# Second-order perturbation theory made rigorous with dressed annihilators: 2 electrons in 4 orbitals of BeO at 2.15 Å

BeO, with its nuclei 2.15 Å apart along z. We keep 2 electrons in 4 localized RHF/cc-pVTZ orbitals, and freeze the other 10. Filled in the mean field: 1 = σ(Be–O). Empty: 2 = px(Be), 3 = py(Be), 4 = pz(Be).

H = Σ h_pq E_pq + ½ Σ (pq|rs) (E_pq E_rs − δ_qr E_ps), where E_pq = a†_p↑ a_q↑ + a†_p↓ a_q↓. It is defined by these rounded integrals, in units of 10 millihartree, with h_pq = h_qp and (pq|rs) = (qp|rs) = (rs|pq). Any others are zero.
h11 = −72, h22 = −52, h33 = −52, h44 = −50, h14 = −3
(11|11) = 36, (11|22) = 33, (11|33) = 33, (11|44) = 34, (22|22) = 36, (22|33) = 32, (22|44) = 33, (33|33) = 36, (33|44) = 33, (44|44) = 37
(12|12) = 6, (13|13) = 6, (14|14) = 6, (23|23) = 2, (24|24) = 2, (34|34) = 2
(11|14) = 3, (22|14) = 1, (33|14) = 1

Proved bounds are rounded outwards, and the gaps between them come from the printed numbers. Means, estimates and other approximate numbers below are rounded one at a time, so a list of them can miss its exact total in the last digit, and one that shows as zero may just be small.

The aim is to bound the lowest energy E of 2 electrons from below. The plan, which follows Hastings, is to square operators that annihilate the ground state to first order in the repulsion. Write E12 for E_pq with p = 1 and q = 2, n1 = E11, T12 = E12 + E21, a1 = a_1↑ and |A|² = A†A.

## Normal order about the mean field

The mean-field determinant Φ = |2000⟩ has the energy −108, which is worked out below. Let i and j run over its filled orbitals and a and b over its empty ones, and count holes and excited electrons by x1 = 2 − n1, x2 = n2, x3 = n3 and x4 = n4. Then
H = −108 + F + V + V† + W,
where V = ½ Σ (ia|jb) E_ai E_bj excites two electrons:
V = 3 E21² + 3 E31² + 3 E41²
W is the rest of the repulsion, written with operators X_pq (p ≤ q) that give zero on Φ: the de-excitations E_ia, the T_ij and T_ab, and δn_p, which is n_p less its value in Φ. It is Σ (pq|rs) X_pq† X_rs, with a factor ½ on each term in which neither X is a de-excitation. That leaves a one-electron operator F. It is the Fock operator, measured from Φ,
36 x1 + 8 x2 + 8 x3 + 12 x4
less the self-repulsion that W gives to a single hole or excited electron, which is ½ Σ_k (ik|kj) or ½ Σ_c (ac|cb), summed over the orbitals on its own side:
F = 18 x1 − 12 x2 − 12 x3 − 8.5 x4

## A trial state

H is small enough to diagonalize numerically, so we use the ground state and its energy to choose a short trial state, allowing up to seven configurations and 26 determinants in all. For an upper bound, mix these configurations, where |2000⟩ means a†_1↑ a†_1↓ acting on the vacuum, and so on:
φ1 = |2000⟩
φ2 = |0200⟩ + |0020⟩
φ3 = |0002⟩
The determinant |2000⟩ has the energy −2·72 + 36 = −108. By the Slater–Condon rules, the lower triangle of ⟨φi|H + 108|φj⟩ is
φ1: 0
φ2: 12, 84
φ3: 6, 4, 45
Take ψ = 50 φ1 − 7 φ2 − 6 φ3. Then ⟨ψ|H + 108|ψ⟩ = −5928 and ⟨ψ|ψ⟩ = 2634, so E ≤ −108 − 5928/2634 ≤ −110.25.

For comparison, second-order perturbation theory lowers the energy by Σ (ia|jb)(2 (ia|jb) − (ib|ja))/(ε_a + ε_b − ε_i − ε_j). With the diagonal of the Fock matrix as ε, and one term for each set of orbitals, that is 36/88 + 36/88 + 36/96 ≈ 1.19. It is an estimate, and not a bound in either direction.

## Dropping the rest of the repulsion

W gives zero on Φ, so dropping it costs nothing at first order. But it has to be nonnegative, and the factor ½, or the rounding of the integrals, can spoil that. Here W is nonnegative already, but we can still trade terms between it and F. We may add a little of some |X|², and pay for that out of F, using |E_ia|² ≤ x_i + x_a, δn_p² ≤ 2 x_p, and T_pq² ≤ 2 x_p + 2 x_q for two filled or two empty orbitals. Where W has some to spare, it can give to F instead, because an integer q has q² ≥ ±q. We tune these amounts numerically for the best bound, together with the weights of the squares in the next section.

Since the δn add up to zero, δn4 can be eliminated, and an exact Cholesky factorization of the coefficients then shows that
W − 0.1 δn1² − 1.9 δn2² − 1.9 δn3² − 0.6 δn4² ≥ 0.
The terms after W are at most −0.1 x1 − 1.9 x2 − 1.9 x3 − 0.6 x4, which comes out of F.

## Dressing the annihilators

To first order the ground state is (1 − ½ Σ t_iajb E_ai E_bj) Φ, for some amplitudes t. To that order it is annihilated by a_a + θ_a and by a_i† + θ_i, where
θ_a = Σ t_iajb a_i E_bj (summed over i, j, b) and θ_i = −Σ t_iajb a_a† E_bj (summed over a, j, b).
Square each of these with a weight w_p, and add its partner w_p |θ_p†|², and the same for spin down. The squares contain w_p x_p, which comes out of F. Their cross terms add up to exactly V + V† if
t_iajb = (ia|jb)/(w_i + w_a + w_j + w_b).
What remains is the anticommutator w_p (θ†θ + θθ†), in which the partner has cancelled the terms with six fermion operators. To bound it, expand θ = Σ c_m m, where each m is a different product of three operators that create holes or excited electrons. Each m†m + mm† is at most 1. If m and m′ have no factor in common, m† anticommutes with m′. If they share one or two factors, their cross terms are at most ½ |c c′| or |c c′| times the number of holes and excited electrons in the spin orbitals that they don't share.

The constants add up to the second-order formula with w_a in place of ε_a and −w_i in place of ε_i, so the weights should be as large as F allows. Its coefficients of x, after paying for W, are (18.1, −10.1, −10.1, −7.9). There are as many holes as excited electrons, so a chemical potential can move any amount from one side to the other. Only the sums w_i + w_a matter, and the tightest limit is about w1 + w2 ≤ 8. It can be worth exceeding a limit, but then the leftover one-electron operator goes negative, and that is paid for below. To avoid that, some must also be kept back for the cross terms, and a term b T_pq between two filled or two empty orbitals needs the amounts kept back from them to have a product of about b² or more. We alternate between tuning and adjusting what is kept back for the cross terms, and stop after three adjustments. Tuning the weights numerically, together with the changes to W, gives
w1 = 3.4, w2 = 3.4, w3 = 3.4, w4 = 5.7
The second-order formula then gives 36/13.6 + 36/13.6 + 36/18.2 ≈ 7.27.
With Σ for the sum over the two spins, and rounding up,
θ1 = −(6/13.6) a2†E21 − (6/13.6) a3†E31 − (6/18.2) a4†E41
3.4 Σ (θ1†θ1 + θ1θ1†) ≤ 3.39 + 1.16 x2 + 1.16 x3 + 0.99 x4
θ2 = (6/13.6) a1E21
3.4 Σ (θ2†θ2 + θ2θ2†) ≤ 1.33
θ3 = (6/13.6) a1E31
3.4 Σ (θ3†θ3 + θ3θ3†) ≤ 1.33
θ4 = (6/18.2) a1E41
5.7 Σ (θ4†θ4 + θ4θ4†) ≤ 1.24

Subtracting all this leaves the one-electron operator
14.7 x1 − 14.66 x2 − 14.66 x3 − 14.59 x4
It is zero in Φ. Filling the lowest eigenvectors of its matrix, with their eigenvalues bounded in exact arithmetic, shows that it is never below 0. Hence
E ≥ −108 − 3.39 − 1.33 − 1.33 − 1.24 = −115.29

The lower bound is at most 5.04 below the upper bound. Evaluating each nonnegative part in ψ shows where that slack lies.

| part | slack |
| --- | --- |
| the squares of the dressed operators | 3.10 |
| their partners | 0.24 |
| the bounds on the anticommutators | 0.26 |
| the dropped W, and the bounds on the terms added to it | 1.43 |
| the leftover one-electron operator | 0.01 |

## Dressing the de-excitations too

The squares would vanish on the ground state, to first order, if their amplitudes were right. But moving the pair from 1 to 2 has t ≈ 0.44, against 0.14 in ψ, because its denominator is too small. The dropped W contains (ia|ia) |E_ia|², which repels the state in which both electrons have moved from i to a. So keep a part k |E_ia|² back from W, and dress it as well. Between the occupations (2, 0) and (0, 2) of i and a, |E_ia|² + t (E_ai² + E_ia²) + 2t² is at least the square 2 (t, 1)ᵀ(t, 1), and elsewhere it is nonnegative. That adds 2k to the denominator D = 2 w_i + 2 w_a of this one amplitude. If all of K = (ia|ia) could be kept, the gain would be K²/D − K²/(D + 2K).

| i → a | K | D | estimated gain |
| --- | --- | --- | --- |
| 1 → 2 | 6 | 13.6 | 1.24 |
| 1 → 3 | 6 | 13.6 | 1.24 |
| 1 → 4 | 6 | 18.2 | 0.79 |

But the more is kept, the more it costs to keep the rest of W nonnegative. In this step we consider only the de-excitations whose estimated gains are over 8% of the largest, and at most the first four of those. Try it for 1 → 2, 1 → 3 and 1 → 4. Tuning everything again gives k = 5.9 for 1 → 2, k = 5.9 for 1 → 3 and k = 1 for 1 → 4.

Since the δn add up to zero, δn4 can be eliminated, and an exact Cholesky factorization of the coefficients then shows that
W − 5.9|E12|² − 5.9|E13|² − |E14|² − 1.9 δn2² − 1.9 δn3² − 0.4 δn4² ≥ 0.
Apart from those kept back, the terms after W are at most −1.9 x2 − 1.9 x3 − 0.4 x4, which comes out of F.

The weights from the same tuning are
w1 = 3.7, w2 = 3.7, w3 = 3.7, w4 = 5.6
for which the second-order formula gives 36/26.6 + 36/26.6 + 36/20.6 ≈ 4.45.
With the new denominators in the θ,
3.7 Σ (θ1†θ1 + θ1θ1†) ≤ 1.39 + 0.44 x2 + 0.44 x3 + 0.49 x4
3.7 Σ (θ2†θ2 + θ2θ2†) ≤ 0.38
3.7 Σ (θ3†θ3 + θ3θ3†) ≤ 0.38
5.6 Σ (θ4†θ4 + θ4θ4†) ≤ 0.96
5.9 (|E12|² + (6/26.6)(E21² + E12²)) ≥ −0.61
5.9 (|E13|² + (6/26.6)(E31² + E13²)) ≥ −0.61
1 (|E14|² + (6/20.6)(E41² + E14²)) ≥ −0.17

Subtracting all this leaves the one-electron operator
14.3 x1 − 14.24 x2 − 14.24 x3 − 14.19 x4
It is zero in Φ. Filling the lowest eigenvectors of its matrix, with their eigenvalues bounded in exact arithmetic, shows that it is never below 0. Hence
E ≥ −108 − 1.39 − 0.38 − 0.38 − 0.96 − 0.61 − 0.61 − 0.17 = −112.5

The lower bound is at most 2.25 below the upper bound. Evaluating each nonnegative part in ψ shows where that slack lies.

| part | slack |
| --- | --- |
| the squares of the dressed operators | 0.72 |
| their partners | 0.09 |
| the bounds on the anticommutators | 0.13 |
| the dressed E12 | 0.12 |
| the dressed E13 | 0.12 |
| the dressed E14 | 0.06 |
| the dropped W, and the bounds on the terms added to it | 0.98 |
| the leftover one-electron operator | 0.01 |
| rounding of the total and of the rows above | 0.02 |

## Result

So −112.50 ≤ E ≤ −110.25 is proved for this Hamiltonian. The window is 2.25 wide (about 23 millihartree), against the 2.25 by which the upper bound lies below the mean-field determinant. Diagonalizing in floating point gives E ≈ −110.27, which isn't part of the proof.

# The same method for one C=C bond and one lone pair of allyl alcohol with the three bonds at C2 in one plane

Allyl alcohol (C₃H₆O, SMILES C=CCO, with its heavy atoms numbered from the left), with the three bonds at C2 in one plane. Bond lengths in Å: C1–C2 1.32. We keep 6 electrons in 5 localized RHF/6-31G orbitals, and freeze the other 26. Filled in the mean field: 1 = σ(C1–C2), 2 = p(O), 3 = π(C1–C2). Empty: 4 = π*(C1–C2), 5 = σ*(C1–C2).

H = Σ h_pq E_pq + ½ Σ (pq|rs) (E_pq E_rs − δ_qr E_ps), where E_pq = a†_p↑ a_q↑ + a†_p↓ a_q↓. It is defined by these rounded integrals, in units of 10 millihartree, with h_pq = h_qp and (pq|rs) = (qp|rs) = (rs|pq). Any others are zero.
h11 = −303, h22 = −207, h33 = −219, h44 = −193, h55 = −168, h15 = 2, h34 = 3
(11|11) = 76, (11|22) = 21, (11|33) = 51, (11|44) = 52, (11|55) = 68, (22|22) = 76, (22|33) = 20, (22|44) = 20, (22|55) = 20, (33|33) = 45, (33|44) = 46, (33|55) = 50, (44|44) = 50, (44|55) = 53, (55|55) = 67
(13|13) = 6, (14|14) = 2, (15|15) = 14, (34|34) = 14, (35|35) = 3, (45|45) = 4
(11|34) = −1, (22|15) = −1, (22|24) = −1, (22|34) = −1, (44|15) = −1, (44|34) = −1
(13|45) = 5, (14|35) = 3, (15|34) = 11

The aim is to bound the lowest energy E of 6 electrons from below.

## Normal order about the mean field

The mean-field determinant Φ = |22200⟩ has the energy −905, which is worked out below. Let i and j run over its filled orbitals and a and b over its empty ones, and count holes and excited electrons by x1 = 2 − n1, x2 = 2 − n2, x3 = 2 − n3, x4 = n4 and x5 = n5. Then
H = −905 + F + V + V† + W,
where V = ½ Σ (ia|jb) E_ai E_bj excites two electrons:
V = E41² + 3 E41E53 + 7 E51² + 11 E51E43 + 7 E43² + 1.5 E53²
W is the rest of the repulsion, written with operators X_pq (p ≤ q) that give zero on Φ: the de-excitations E_ia, the T_ij and T_ab, and δn_p, which is n_p less its value in Φ. That leaves a one-electron operator F. It is the Fock operator, measured from Φ,
89 x1 + 49 x2 + 38 x3 + 27 x4 + 91 x5 − T24 − T34
less the self-repulsion that W gives to a single hole or excited electron, which is ½ Σ_k (ik|kj) or ½ Σ_c (ac|cb), summed over the orbitals on its own side:
F = 48 x1 + 11 x2 + 12.5 x3 + 55.5 x5 − T24 − T34

## A trial state

H is small enough to diagonalize numerically, so we use the ground state and its energy to choose a short trial state, allowing up to seven configurations and 26 determinants in all. For an upper bound, mix these configurations, where |2↑2↓0⟩ means a†_1↑ a†_1↓ a†_2↑ a†_3↑ a†_3↓ a†_4↓ acting on the vacuum, and so on:
φ1 = |22200⟩
φ2 = |22020⟩
φ3 = |↑2↑↓↓⟩ − 2|↑2↓↑↓⟩ + |↑2↓↓↑⟩ + |↓2↑↑↓⟩ − 2|↓2↑↓↑⟩ + |↓2↓↑↑⟩
φ4 = |02202⟩
φ5 = |02022⟩
φ6 = |22002⟩
φ7 = |2↑2↓0⟩ − |2↓2↑0⟩
The determinant |22200⟩ has the energy −2·303 − 2·207 − 2·219 + 76 + 76 + 45 + 4·21 + 4·51 + 4·20 − 2·6 = −905. By the Slater–Condon rules, the lower triangle of ⟨φi|H + 905|φj⟩ is
φ1: 0
φ2: 14, 69
φ3: 66, 36, 2160
φ4: 14, 0, 36, 259
φ5: 0, 14, 66, 14, 326
φ6: 3, 4, −30, 6, 2, 176
φ7: −2, 0, 0, 0, 0, 0, 112
Take ψ = 200 φ1 − 36 φ2 − 5 φ3 − 10 φ4 + 3 φ5 − 3 φ6 + 3 φ7. Then ⟨ψ|H + 905|ψ⟩ = −209746 and ⟨ψ|ψ⟩ = 41732, so E ≤ −905 − 209746/41732 ≤ −910.02.

For comparison, second-order perturbation theory lowers the energy by Σ (ia|jb)(2 (ia|jb) − (ib|ja))/(ε_a + ε_b − ε_i − ε_j). With the diagonal of the Fock matrix as ε, and one term for each set of orbitals, that is 4/232 + 388/245 + 196/360 + 196/130 + 9/258 ≈ 3.69.

## Dropping the rest of the repulsion

W gives zero on Φ, so dropping it costs nothing at first order. But it has to be nonnegative, and the factor ½, or the rounding of the integrals, can spoil that. Here |E14|² has the coefficient 2, |E35|² has 3 and each of their cross terms 3, whose square is more than the product. Add a little of some |X|², and pay for that out of F, using |E_ia|² ≤ x_i + x_a, δn_p² ≤ 2 x_p, and T_pq² ≤ 2 x_p + 2 x_q for two filled or two empty orbitals. Where W has some to spare, it can give to F instead, because an integer q has q² ≥ ±q.

Since the δn add up to zero, δn5 can be eliminated, and an exact Cholesky factorization of the coefficients then shows that
W + 1.6 δn5² + |E14|² + 0.1|E24|² + 0.1|E35|² + 0.1 T45² − 0.2 δn3² − 0.8 δn4² − 2.8(δn3 + δn4)² ≥ 0.
Use (δn3 + δn4)² ≥ −x3 + x4. The terms after W are at most x1 + 0.1 x2 + 2.7 x3 − 2.3 x4 + 3.5 x5, which comes out of F.

## Dressing the annihilators

The constants add up to the second-order formula with w_a in place of ε_a and −w_i in place of ε_i, so the weights should be as large as F allows. Its coefficients of x, after paying for W, are (47, 10.9, 9.8, 2.3, 52). Only the sums w_i + w_a matter, and the tightest limit is about w3 + w4 ≤ 12.1. It can be worth exceeding a limit, but then the leftover one-electron operator goes negative, and that is paid for below. Tuning the weights numerically, together with the changes to W, gives
w1 = 43, w2 = 0, w3 = 7.7, w4 = 0.1, w5 = 51
The second-order formula then gives 4/86.2 + 388/101.8 + 196/188 + 196/15.6 + 9/117.4 ≈ 17.54.
With Σ for the sum over the two spins, and rounding up,
θ1 = −(2/86.2) a4†E41 − (3/101.8) a4†E53 − (14/188) a5†E51 − (11/101.8) a5†E43
43 Σ (θ1†θ1 + θ1θ1†) ≤ 2.14 + 0.46 x1 + 0.92 x3 + 1.04 x4 + 0.77 x5
θ3 = −(11/101.8) a4†E51 − (14/15.6) a4†E43 − (3/101.8) a5†E41 − (3/117.4) a5†E53
7.7 Σ (θ3†θ3 + θ3θ3†) ≤ 12.71 + 0.86 x1 + 0.77 x3 + 0.99 x4 + 1.04 x5
θ4 = (2/86.2) a1E41 + (3/101.8) a1E53 + (11/101.8) a3E51 + (14/15.6) a3E43
0.1 Σ (θ4†θ4 + θ4θ4†) ≤ 0.17 + 0.02 x1 + 0.02 x3 + 0.01 x4 + 0.02 x5
θ5 = (14/188) a1E51 + (11/101.8) a1E43 + (3/101.8) a3E41 + (3/117.4) a3E53
51 Σ (θ5†θ5 + θ5θ5†) ≤ 2.55 + 0.93 x1 + 1.25 x3 + 1.11 x4 + 0.56 x5

Subtracting all this leaves the one-electron operator
1.73 x1 + 10.9 x2 − 0.86 x3 − 0.95 x4 − 1.39 x5 − T24 − T34
It is zero in Φ. Filling the lowest eigenvectors of its matrix, with their eigenvalues bounded in exact arithmetic, shows that it is never below −4.71. Hence
E ≥ −905 − 2.14 − 12.71 − 0.17 − 2.55 − 4.71 = −927.28

The lower bound is at most 17.26 below the upper bound.

| part | slack |
| --- | --- |
| the squares of the dressed operators | 9.11 |
| their partners | 0.46 |
| the bounds on the anticommutators | 0.65 |
| the dropped W, and the bounds on the terms added to it | 2.49 |
| the leftover one-electron operator | 4.53 |
| rounding of the total and of the rows above | 0.02 |

## Dressing the de-excitations too

The squares would vanish on the ground state, to first order, if their amplitudes were right. But moving the pair from 3 to 4 has t ≈ 0.90, against 0.18 in ψ, because its denominator is too small. So keep a part k |E_ia|² back from W, and dress it as well.

| i → a | K | D | estimated gain |
| --- | --- | --- | --- |
| 1 → 4 | 2 | 86.2 | 0.00 |
| 1 → 5 | 14 | 188 | 0.14 |
| 3 → 4 | 14 | 15.6 | 8.07 |
| 3 → 5 | 3 | 117.4 | 0.00 |

Try it for 3 → 4. Tuning everything again gives k = 7.3 for 3 → 4.

Since the δn add up to zero, δn5 can be eliminated, and an exact Cholesky factorization of the coefficients then shows that
W − 7.3|E34|² + 1.3 δn5² + |E14|² + 7.3|E15|² + 0.1|E24|² + 0.1|E35|² + 0.1 T45² − 5.9 δn2² − 0.5 δn4² − 3.6(δn3 + δn4)² ≥ 0.
Use (δn3 + δn4)² ≥ −x3 + x4. Apart from those kept back, the terms after W are at most 8.3 x1 − 5.8 x2 + 3.7 x3 − 2.8 x4 + 10.2 x5, which comes out of F.

The weights from the same tuning are
w1 = 35, w2 = 0, w3 = 4.8, w4 = 0.1, w5 = 44
for which the second-order formula gives 4/70.2 + 388/83.9 + 196/158 + 196/24.4 + 9/97.6 ≈ 14.05.
With the new denominators in the θ,
35 Σ (θ1†θ1 + θ1θ1†) ≤ 2.54 + 0.54 x1 + 1.1 x3 + 1.23 x4 + 0.91 x5
4.8 Σ (θ3†θ3 + θ3θ3†) ≤ 3.44 + 0.46 x1 + 0.39 x3 + 0.51 x4 + 0.55 x5
0.1 Σ (θ4†θ4 + θ4θ4†) ≤ 0.08 + 0.02 x1 + 0.02 x3 + 0.01 x4 + 0.01 x5
44 Σ (θ5†θ5 + θ5θ5†) ≤ 3.2 + 1.17 x1 + 1.57 x3 + 1.39 x4 + 0.69 x5
7.3 (|E34|² + (14/24.4)(E43² + E34²)) ≥ −4.81

Subtracting all this leaves the one-electron operator
2.51 x1 + 16.8 x2 + 0.92 x3 − 0.44 x4 − 0.86 x5 − T24 − T34
It is zero in Φ. Filling the lowest eigenvectors of its matrix, with their eigenvalues bounded in exact arithmetic, shows that it is never below −1.65. Hence
E ≥ −905 − 2.54 − 3.44 − 0.08 − 3.2 − 4.81 − 1.65 = −920.72

The lower bound is at most 10.70 below the upper bound.

| part | slack |
| --- | --- |
| the squares of the dressed operators | 3.66 |
| their partners | 0.16 |
| the bounds on the anticommutators | 0.62 |
| the dressed E34 | 2.44 |
| the dropped W, and the bounds on the terms added to it | 2.16 |
| the leftover one-electron operator | 1.65 |
| rounding of the total and of the rows above | 0.01 |

## Result

So −920.72 ≤ E ≤ −910.02 is proved for this Hamiltonian. The window is 10.70 wide (about 107 millihartree), against the 5.02 by which the upper bound lies below the mean-field determinant. Diagonalizing in floating point gives E ≈ −910.06, which isn't part of the proof.